Magnetization steps of spins 1/2 on a ring of 14 with second-neighbour bonds

All 14 sites have spin s = 1/2. H = Σ J Sᵢ·Sⱼ over 28 bonds:
J = 2 on 1–2, 1–14, 2–3, 3–4, 4–5, 5–6, 6–7, 7–8, 8–9, 9–10, 10–11, 11–12, 12–13, 13–14
J = 1 on 1–3, 1–13, 2–4, 2–14, 3–5, 4–6, 5–7, 6–8, 7–9, 8–10, 9–11, 10–12, 11–13, 12–14
Bound the lowest energy E(S) of each total spin. With M the total Sᶻ, which M are provably the ground state's in H − hM?

Bounds on E(S) are rounded outwards (lower ones down, upper ones up), and the largest ε is rounded up. Gaps, steps and percentages come from the printed numbers.

The polarized state has E(7) = 14×0.5 + 14×0.25 = 10.5. A magnon Σ uᵢS⁻ᵢ lowers this by ε if εuᵢ = Σⱼ J sⱼ(uᵢ − uⱼ). Here Σⱼ J sⱼ is 3 on every site, which leads to ε(ε − 4)(ε³ − (17/2)ε² + 20ε − 71/8)²(ε³ − (21/2)ε² + 35ε − 287/8)² = 0. The largest ε is the top root of ε³ − (17/2)ε² + 20ε − 71/8, just under 4.4696 (2-fold). Magnons are bosons whose hard cores and SᶻSᶻ repulsion (J > 0) only raise the energy, so E(7 − k) ≥ 10.5 − 4.4696k, and ε is the saturation field.

For S = 3, split H − 4.5M into solvable pieces and their symmetry images, whose minima add up to a lower bound. S(A) sums the spins on the sites A. M′ is a piece's own M:
  0.5 S(1,2,3)² − 1.5M′ is least at spin 1/2: 0.5×0.75 − 1.5×(1/2) = −0.375 [14 images]
Bonds in several pieces get their full J: 2×1 = 2 on 1–2 (and bonds equivalent by symmetry). The pieces' fields total 3×1.5 = 4.5 on every site. Subtract the squares' s(s+1) terms, 15.75. The sum is −14×0.375 − 15.75 = −21, so at M = S, E(S) ≥ −21 + 4.5S.

A moment bound minimizes ⟨H⟩ requiring only ⟨O†O⟩ ≥ 0 for spin polynomials O of a given degree (at degree 3, scalars and vectors on connected sites), and that S² acts as S(S+1) in the moments used. From degree 2 it also uses two facts about a sector's lowest state: ⟨[H, Sᵢ·Sⱼ×Sₖ]⟩ = 0, and ⟨[O, [H, O]]⟩ ≥ 0 for O = Σ c Sᵢ·Sⱼ. At S = 3 the sizes are 7 (<0.1 s), 145 (0.2 s) and 624 (0.9 s) moments. Certified bounds on E(S), with the pieces retuned for each S:
S | multiplets | magnons ≥ | pieces ≥ | degree 1 ≥ | degree 2 ≥ | degree 3 ≥ | trial ≤
6 | 13 | 6.030 | 6.000 | −2.022 | 5.676 | 6.013 | 6.031
5 | 77 | 1.560 | 1.500 | −5.853 | 1.127 | 1.590 | 1.675
4 | 273 | −2.909 | −3.000 | −9.045 | −2.951 | −2.480 | −2.323
3 | 637 | −7.379 | −7.500 | −11.599 | −6.416 | −6.099 | −5.987
2 | 1001 | −11.848 | −10.500 | −13.515 | −8.905 | −8.647 | −8.553
1 | 1001 | −16.318 | −10.500 | −14.792 | −10.099 | −9.956 | −9.901
0 | 429 | −20.788 | −10.500 | −15.430 | −10.501 | −10.501 | −10.499

Relative to the spectrum's width, about 10.5 + 10.499 = 20.999, the worst gaps to the trial energies are 49% for magnons (at S = 0), 9.3% for pieces (at S = 2), 38% for degree 1 (at S = 6), 3.0% for degree 2 (at S = 4) and 0.75% for degree 3 (at S = 4).

M = S is lowest wherever its trial energy − hS is below the lower bound − hS′ of every other spin S′. That proves these steps below saturation:
  M = 0 between h = 0 and −9.956 + 10.499 = 0.543
  M = 1 between h = −9.901 + 10.5 = 0.599 and −8.647 + 9.901 = 1.254
  M = 2 between h = −8.553 + 9.956 = 1.403 and −6.099 + 8.553 = 2.454
  M = 3 between h = −5.987 + 8.647 = 2.66 and −2.48 + 5.987 = 3.507
  M = 4 between h = −2.323 + 6.099 = 3.776 and 1.59 + 2.323 = 3.913
  M = 5 between h = 1.675 + 2.48 = 4.155 and 6.03 − 1.675 = 4.355
  M = 6 between h = 6.031 − 1.59 = 4.441 and 10.5 − 6.031 = 4.469
The widest of these, at 2/7 of the full M, spans 24% of the saturation field.